Ground-state conditions that use the Hamiltonian: 6 electrons in 6 orbitals of the molecule N=BC1CC1 with its N–B bond stretched to 2.25 Å

The molecule C₃H₆BN (SMILES N=BC1CC1, with its heavy atoms numbered from the left), with its N–B bond stretched from 1.24 to 2.25 Å. Bond lengths in Å: N–H6 0.99. We keep 6 electrons in 6 localized RHF/6-31G orbitals, and freeze the other 30. Filled in the mean field: 1 = σ(B–N–H6), 2 = pz(N), 3 = π(N–B). Empty: 4 = π*(N–B), 5 = pz(B), 6 = σ*(N–B).

H = Σ h_pq E_pq + ½ Σ (pq|rs)(E_pq E_rs − δ_qr E_ps), where E_pq = a_p†a_q + b_p†b_q, and a and b annihilate up and down electrons. Our bounds are for this finite model, defined by these rounded integrals, with h_pq = h_qp, (pq|rs) = (qp|rs) = (rs|pq) and all others zero. Repulsion integrals under 2 were replaced by their mean field. All energies are in millihartree.
h11 = −2682, h22 = −2645, h33 = −2256, h44 = −1866, h55 = −1454, h66 = −2131, h13 = 7, h14 = −10, h16 = −408, h25 = 270, h34 = −600, h36 = −2, h46 = −14
(11|11) = 494, (11|22) = 462, (11|33) = 394, (11|44) = 347, (11|55) = 276, (11|66) = 423, (22|22) = 599, (22|33) = 434, (22|44) = 354, (22|55) = 250, (22|66) = 422, (33|33) = 411, (33|44) = 372, (33|55) = 288, (33|66) = 402, (44|44) = 405, (44|55) = 364, (44|66) = 415, (55|55) = 454, (55|66) = 394, (66|66) = 540
(12|12) = 21, (13|13) = 21, (14|14) = 16, (15|15) = 16, (16|16) = 112, (23|23) = 20, (24|24) = 12, (25|25) = 33, (26|26) = 22, (34|34) = 148, (35|35) = 8, (36|36) = 23, (45|45) = 17, (46|46) = 33, (56|56) = 34
(11|13) = −2, (11|14) = 2, (11|16) = 80, (11|25) = −50, (11|34) = 100, (11|46) = 2, (22|14) = 3, (22|16) = 117, (22|25) = −91, (22|34) = 160, (22|46) = 3, (33|16) = 52, (33|25) = −41, (33|34) = 93, (33|46) = 3, (44|13) = 2, (44|16) = −10, (44|25) = −7, (55|13) = 2, (55|14) = −2, (55|16) = −77, (55|25) = 39, (55|34) = −79, (66|16) = −7, (66|25) = −14, (66|34) = 21
(12|26) = 9, (12|56) = −10, (13|16) = −2, (13|34) = −2, (13|46) = 19, (14|16) = 2, (14|34) = 3, (14|36) = 14, (14|46) = −11, (15|26) = −6, (15|56) = −21, (16|25) = −48, (16|34) = 102, (16|46) = 2, (23|24) = 14, (23|35) = −3, (23|45) = −6, (24|35) = −5, (25|34) = −58, (34|46) = 2, (35|45) = −9, (36|46) = −4

We want to raise a lower bound on the energy E of the lowest singlet by using that it is an eigenstate, and not just any state. The variational 2-RDM (two-electron reduced density matrix) lower bound, or bootstrap, is a semidefinite program. Its unknowns are the one- and two-body moments (expectation values), and it minimizes ⟨H⟩ under conditions that the true state meets. The moments that it finds, the minimizer, need not be those of any state. They can be taken real, and averaged over spin rotations and the changes of orbitals' signs that leave H unchanged. They obey the sum rules ⟨N⟩ = 6, ⟨E_pq N⟩ = 6⟨E_pq⟩ and ⟨S²⟩ = 0, with ⟨b_p†a_q S₊⟩ = 0 since S₊ = Σ a_p†b_p annihilates a singlet. The usual conditions are ⟨O†O⟩ ≥ 0 for every O that removes two electrons (the P condition), adds two (Q) or moves one (G), and each splits into a singlet and a triplet block by the spin of O. We first tried the removal, attachment and spin-flip conditions below on top of P, Q and G, with thresholds just under the exact ones, but together they closed under 1% of the gap. So, to give them more to do, we start with P and Q alone. At each step we try further conditions, going on to larger ones, up to a limit, if none gains much. We shortlist them by their results, and from that list keep the cheapest that gains at least nine tenths as much as the best.

For orbital 1, say, α1 = a1†a1, β1 = b1†b1, α1′ = 1 − α1, n1 = E11, m1 = 2 − n1, S1 is its spin, and z1 and s1 project on zero and single occupation. A configuration lists the number of electrons in each orbital. The upper bound comes from a trial state, here the lowest singlet eigenvector, at −8749.759. Its main configurations, with their weights rounded down, are 222000 74.0%, 212010 8.5%, 211110 6.2%, 220200 6.0%, 121101 1.4%, 112011 1.1%. Numbers are computed in floating point unless they are called proved. Proved bounds are rounded outwards. Unproved energies and gains can be off by 1 in their last digit, as we round them so that they add up. Working uses the printed numbers, an expectation value given without working uses the unrounded moments, and a 0 may be a small number rounded.

Erdahl's T1 condition is ⟨O†O + OO†⟩ ≥ 0 for any sum O of products of three annihilators. The three-body terms cancel.
If O takes the state into sectors whose energies are all at least E + Δ, then ⟨O†[H, O]⟩ ≥ Δ⟨O†O⟩. With O a combination of single annihilators (removal) or creators (attachment), this is a matrix condition on the two-body moments, as in the extended Koopmans theorem. For spin flips, O is a combination of the a_p†b_q, and we add the same inequality for O†, which cancels the three-body terms.

We need proved thresholds Δ. The trial state proves E ≤ −8749.759, and P, Q, G and all of T1 prove these bounds on the neighbouring sectors, all rounded outwards.
Removing an electron gives a doublet, at least −8483.807. So removal energies are at least −8483.807 − (−8749.759) ≥ 265.
Adding an electron gives a doublet, at least −8615.114. So attachment energies are at least −8615.114 − (−8749.759) ≥ 134.
Flipping a spin gives a triplet, at least −8713.617. So spin-flip energies are at least −8713.617 − (−8749.759) ≥ 36.

Step 1. P and Q give −9364.873, which leaves a gap of 615.114. We show a few of the moments, rounded, in units of 10⁻³. We mostly pick ones that differ a lot from the trial state's, or that a test below depends on.
moment | meaning | trial state | minimizer
m2 | holes in pz(N) | 184 | 827
n5 | electrons in pz(B) | 182 | 827
S2·S5 | spin correlation of pz(N) and pz(B) | −122 | −494
E43 | an electron from π(N–B) to π*(N–B) | 136 | −65
E61 | an electron from σ(B–N–H6) to σ*(N–B) | 79 | −53
E43m2 | an electron from π(N–B) to π*(N–B), times holes in pz(N) | 139 | 810
E42E23 | electrons from pz(N) to π*(N–B) and from π(N–B) to pz(N) | 55 | 429
Against the trial state, the minimizer changes the terms of H that move no electrons by +625.54. Among the others, it saves most on moving an electron from π(N–B) to π*(N–B) (−338.25), then an electron from σ(B–N–H6) to σ*(N–B) (−276.96), then two electrons from σ(B–N–H6) and π(N–B) to π*(N–B) and σ*(N–B) (−205.19).
With K = n4 + n5 + n6 electrons excited, ⟨K(K − 1)⟩/⟨K⟩ would be 1 for double excitations alone. It is 0.96 in the trial state and 2.53 in the minimizer, whose excitations come in larger bunches.

The largest Δ at which each condition holds in the trial state is 278 for removal, 149 for attachment and 57 for spin flips, and in the minimizer 319, 363 and 0. That leaves out the eigenvectors of the right-hand side's matrix with eigenvalues under 0.0001.

At each step we search separately for broken removal, attachment and spin-flip inequalities, and reserve up to two numbered tests for them in this step, and up to one in each later step, even if other kinds of test promise more. To find the other numbered tests, we scan thousands of simple inequalities at the minimizer, and pick a few that it breaks, favouring short ones with a large estimated gain.

(1) This tests the energy of flipping a spin in pz(N) and pz(B), with O = 4 a2†b2 − a2†b5 − a5†b2. We write out the commutator's largest terms, with the moments as plain numbers, and add the others last.
⟨[O†, [H, O]]⟩ = ⟨390 − (2078/3) E42E23 + (1078/3) E43m2 + 776 E52 + (760/3) E61m2 − 210 m2 − (1484/3) E62E21 + …⟩ = 390 − (2078/3)(0.429) + (1078/3)(0.8101) + 776(0.2785) + (760/3)(0.7413) − 210(0.8273) − (1484/3)(0.3167) + (−274.64) = 182.82
⟨O†O + OO†⟩ = ⟨2 + 15 m2 − n5 − 32 z2 + m2n5 + (4/3) S2·S5 + 8 E52 − 16 E52m2 − 2 E52²⟩ = 19.14
With Δ = 36, ⟨[O†, [H, O]]⟩ − Δ⟨O†O + OO†⟩ = 182.82 − 36(19.14) = −506.22, which is impossible. The trial state gives 289.46. Mixing in 506.22/795.68 ≈ 64% of the trial state would repair it, so alone it can close at most that much of the gap.

(2) This tests the amplitude for moving an electron from π(N–B) to π*(N–B) with the T1 operators u = a2b2a3, v = a2b2a4 and w = a2a3b5, writing (u,v) for ⟨u†v + vu†⟩.
(u,u) = ⟨α2β2α3 + α2′β2′α3′⟩ = ⟨1 − m2 − ½ m3 + z2 + ½ m2m3⟩ = 1000 − 827 − ½(678) + 55 + ½(839) = 308.5
(v,v) = ⟨α2β2α4 + α2′β2′α4′⟩ = ⟨½ n4 + z2 − ½ m2n4⟩ = ½(678) + 55 − ½(872) = −42, which is already impossible
(w,w) = ⟨α2α3β5 + α2′α3′β5′⟩ = ⟨½ n5 + ¼ m2m3 − ¼ m2n5 − ¼ m3n5 + ⅓ S2·S3 − ⅓ S2·S5 − ⅓ S3·S5⟩ = ½(827) + ¼(839) − ¼(997) − ¼(873) + ⅓(16) − ⅓(−494) − ⅓(9) ≈ 323
(u,v) = ⟨a4†a3 − a4†a3α2′ − a4†a3β2′⟩ = ⟨½ E43 − ½ E43m2⟩ = ½(−65) − ½(810) = −437.5
(u,w) = ⟨−b5†b2 + b5†b2α2′ + b5†b2α3′⟩ = ⟨−½ E52 + ½ E52m2 + ⅓ E52m3 − ⅙ E53E32⟩ = −½(279) + ½(−269) + ⅓(−636) − ⅙(−342) = −429
(v,w) = ⟨−a3†b5†b2a4⟩ = ⟨−⅙ E32E54 − ⅓ E52E34⟩ = −⅙(324) − ⅓(−613) ≈ 150
For O = 2u + 2v + w, (O,O) = 4(308.5) + 4(−42) + 323 + 8(−437.5) + 4(−429) + 4(150) = −3227, which is impossible. The trial state gives 2830. So alone it can close at most 3227/6057 ≈ 53% of the gap.

T2 is like T1, but for products of a creator followed by two annihilators. Three sets in braces give the orbitals for each of O's three factors. We can ask that a few orbitals have a positive reduced density matrix, with only the electron numbers and spins that the other orbitals can complete. Its higher moments are new unknowns, shared with any other condition on those orbitals.
A condition's cost is its number of Lagrange multipliers: one for an equation or inequality, and r(r + 1)/2 for each spin block with r rows, which makes 2034 for P, Q and G. Its least eigenvalue is that of its matrix at the current minimizer, in the moments' units, with a row for each distinct product of operators. Its gain is the rise in the bound when we add it and solve again. A density matrix has a row for each allowed state. Higher moments are chosen to make the least eigenvalue as large as possible, even where kept conditions share them.
To search for good orbitals for a type of condition, we estimate the gains of many choices, solve with up to three of the most promising, and list the best. Other candidates may just take the orbitals of a numbered test. In all we solve with 14 conditions, and list 10.
condition | cost | least eigenvalue | gain
(1) alone | 1 | – | 55.172
(2) alone | 1 | – | 99.822
(2) with any coefficients | 6 | −366 | 126.496
density matrix of {1,6} | 15 | −33 | 4.400
attachment energies ≥ 134 | 21 | – | 0.000
removal energies ≥ 265 | 21 | – | 0.000
T2 on {5}†{1,6}{1,2,6} | 42 | −358 | 26.060
spin-flip energies ≥ 36 | 666 | – | 79.520
triplet G | 666 | −94 | 9.286
singlet G | 666 | −1681 | 605.991
We keep singlet G, and the gap falls to 9.123.

Step 2. The unit is now 10⁻⁴.
moment | meaning | trial state | minimizer
m1n5 | holes in σ(B–N–H6) times electrons in pz(B) | 188 | 349
S1·S6 | spin correlation of σ(B–N–H6) and σ*(N–B) | −174 | −261
S2·S3 | spin correlation of pz(N) and π(N–B) | −105 | −214
S4·S5 | spin correlation of π*(N–B) and pz(B) | −105 | −220
E61 | an electron from σ(B–N–H6) to σ*(N–B) | 793 | 927

(3) This tests the spins and occupations of σ(B–N–H6), pz(B) and σ*(N–B) with the T1 operators u = a1b5a6 and v = b1a5a6.
(u,u) = ⟨α1β5α6 + α1′β5′α6′⟩ = ⟨½ m1 − ¼ m1n5 − ¼ m1n6 + ¼ n5n6 − ⅓ S1·S5 + ⅓ S1·S6 − ⅓ S5·S6⟩ = ½(552) − ¼(349) − ¼(729) + ¼(257) − ⅓(80) + ⅓(−261) − ⅓(−69) ≈ −19.9, which is already impossible
(v,v) = ⟨β1α5α6 + β1′α5′α6′⟩ = ⟨½ m1 − ¼ m1n5 − ¼ m1n6 + ¼ n5n6 − ⅓ S1·S5 − ⅓ S1·S6 + ⅓ S5·S6⟩ = ½(552) − ¼(349) − ¼(729) + ¼(257) − ⅓(80) − ⅓(−261) + ⅓(−69) ≈ 108
(u,v) = ⟨−a1†b5†b1a5⟩ = ⟨⅔ S1·S5⟩ = ⅔(80) ≈ 53
For O = 3u − v, (O,O) = 9(−19.9) + 108 − 6(53) ≈ −389, which is impossible. The trial state gives 255. So alone it can close at most 389/644 ≈ 60% of the gap.

(4) W = S1·S6 − S1·S4 vanishes unless σ(B–N–H6) has an unpaired electron. If only orbital 6 has one too, W ≥ −¾, and if only 4 has, W ≥ −¼. If both have, W is 0 in the quartet and ±½√3 in the doublets. So, rounding down, W ≥ −⅞ s1.
⟨⅞ s1 + S1·S6 − S1·S4⟩ = ⅞(341) + (−261) − 87 ≈ −50, which is impossible. The trial state gives 60. So alone it can close at most 50/110 ≈ 45% of the gap.

Doublet or quartet limits O to that spin. The stability condition is ⟨[O†, [H, O]]⟩ ≥ 0 for every combination O of the E_pq, which keeps N and S and so can't lower the energy.
We solve with 54 conditions, and list 12. From a long list like this one we also drop some at random, but never the best of all.
condition | cost | least eigenvalue | gain
(4) alone | 1 | – | 0.134
(3) alone | 1 | – | 0.077
(3) with any coefficients | 3 | −39 | 0.077
(2) with any coefficients | 6 | 43 | 0.000
removal energies ≥ 265 | 21 | – | 0.000
attachment energies ≥ 134 | 21 | – | 0.000
stability condition | 666 | – | 0.000
triplet G | 666 | −162 | 1.235
spin-flip energies ≥ 36 | 666 | – | 0.000
all of T1 | 2695 | −96 | 1.720
quartet T2 | 4095 | −163 | 1.718
T2 on {1,2,3,4,5,6}†{1,2,3}{1,4,6} | 6429 | −151 | 1.223
The last addition has cut the gain of (2) with any coefficients from 126.496 to 0.000. We keep all of T1, and the gap falls to 7.403.

Step 3.
moment | meaning | trial state | minimizer
n5 | electrons in pz(B) | 1819 | 2133
S2·S3 | spin correlation of pz(N) and π(N–B) | −105 | −208
S4·S5 | spin correlation of π*(N–B) and pz(B) | −105 | −213
E61 | an electron from σ(B–N–H6) to σ*(N–B) | 793 | 985
E43² | a pair from π(N–B) to π*(N–B) | −3905 | −4276

T2′ extends T2 by letting each of its two squares add its own single annihilators, on any of the same orbitals, to O. Braces limit O to some orbitals.
We solve with 12 conditions, and list 9.
condition | cost | least eigenvalue | gain
removal energies ≥ 265 | 21 | – | 0.000
attachment energies ≥ 134 | 21 | – | 0.000
triplet G | 666 | −46 | 0.459
spin-flip energies ≥ 36 | 666 | – | 0.000
density matrix of {2,3,4,5} | 860 | −1.2 | 0.151
quartet T2 | 4095 | −23 | 0.255
T2 on {1,2,3,4,5}†{4,5}{1,2,3,4,5,6} | 6085 | −76 | 0.911
T2′ on {3,4,5,6}†{1,2,3,4}{1,2,3,4,5} | 6706 | −88 | 1.962
T2′ on {1,2,3,4,6} | 10455 | −54 | 0.407
We keep T2′ on {3,4,5,6}†{1,2,3,4}{1,2,3,4,5}, and the gap falls to 5.441.

Step 4.
moment | meaning | trial state | minimizer
m2 | holes in pz(N) | 1840 | 2078
n5 | electrons in pz(B) | 1819 | 2014
n6 | electrons in σ*(N–B) | 490 | 642
E43 | an electron from π(N–B) to π*(N–B) | 1357 | 1367
E61 | an electron from σ(B–N–H6) to σ*(N–B) | 793 | 909
Against the trial state, the minimizer changes the terms of H that move no electrons by +12.40. Among the others, it saves most on moving an electron from σ(B–N–H6) to σ*(N–B) (−4.52), then an electron from π(N–B) to π*(N–B) (−3.93), then two electrons from σ(B–N–H6) and π(N–B) to π*(N–B) and σ*(N–B) (−3.30).

We solve with 9 conditions, and list 8.
condition | cost | least eigenvalue | gain
removal energies ≥ 265 | 21 | – | 0.000
attachment energies ≥ 134 | 21 | – | 0.000
triplet G | 666 | −15 | 0.106
spin-flip energies ≥ 36 | 666 | – | 0.000
density matrix of {1,3,4,6} | 860 | −0.61 | 0.481
quartet T2 | 4095 | −4.2 | 0.008
T2 on {1,2,3,4,5}†{4,5}{1,2,3,4,5,6} | 6085 | −11 | 0.049
T2 on {1,2,3,4,5,6}†{1,3,4,5,6}{1,3,4,5,6} | 13155 | −31 | 0.564
We keep T2 on {1,2,3,4,5,6}†{1,3,4,5,6}{1,3,4,5,6}, and the gap falls to 4.877.

Step 5.
moment | meaning | trial state | minimizer
m2 | holes in pz(N) | 1840 | 2179
n5 | electrons in pz(B) | 1819 | 2101
n6 | electrons in σ*(N–B) | 490 | 619
E43 | an electron from π(N–B) to π*(N–B) | 1357 | 1465
E61 | an electron from σ(B–N–H6) to σ*(N–B) | 793 | 917

We solve with 8 conditions, and list 7.
condition | cost | least eigenvalue | gain
attachment energies ≥ 134 | 21 | – | 0.000
removal energies ≥ 265 | 21 | – | 0.000
triplet G | 666 | −16 | 0.089
spin-flip energies ≥ 36 | 666 | – | 0.000
density matrix of {1,3,4,6} | 860 | −0.31 | 0.154
density matrix of {1,2,3,4} | 860 | −0.05 | 0.003
T2 on {2,3,4,5,6}†{1,2,3,4,6}{1,3,4,5,6} | 17385 | −34 | 0.539
We keep T2 on {2,3,4,5,6}†{1,2,3,4,6}{1,3,4,5,6}, and the gap falls to 4.338.

How much does the threshold matter? The least spin-flip energy, from the sectors' lowest eigenvalues, is 55.4. We impose the spin-flip condition with several thresholds, valid or not.
Δ | bound at the start | with our other additions
−64 | −9364.873 | −8754.097
36 | −9285.353 | −8754.097
62 | −9094.326 | −8753.565
87 | −8899.974 | −8742.027
157 | over 100 above the trial state | over 100 above the trial state
From Δ = 87 on, a result lies above the trial state's −8749.759. So a threshold that is only guessed can give a false bound.

Our five additions cost 40607. Leaving out each addition in turn would lose 5.993, 0.075, 0.140, 0.087 and 0.539. For comparison, P, Q and G leave 7.888 alone, or 1.382 with all of T2′.

For the conditions that we kept, the Lagrange multipliers write H as a constant plus terms with nonnegative expectation values (a sum-of-squares certificate, too long to print). Rounding them and the trial state, checking in exact arithmetic and rounding the result outwards proves −8754.098 ≤ E ≤ −8749.759.
Evaluating the certificate in the trial state shows where the remaining gap is, rounded so as to add up: 0.282 in P, 0.441 in Q, 1.620 in singlet G, 0.139 in all of T1, 0.385 in T2′ on {3,4,5,6}†{1,2,3,4}{1,2,3,4,5}, 0.450 in T2 on {1,2,3,4,5,6}†{1,3,4,5,6}{1,3,4,5,6} and 1.021 in T2 on {2,3,4,5,6}†{1,2,3,4,6}{1,3,4,5,6}.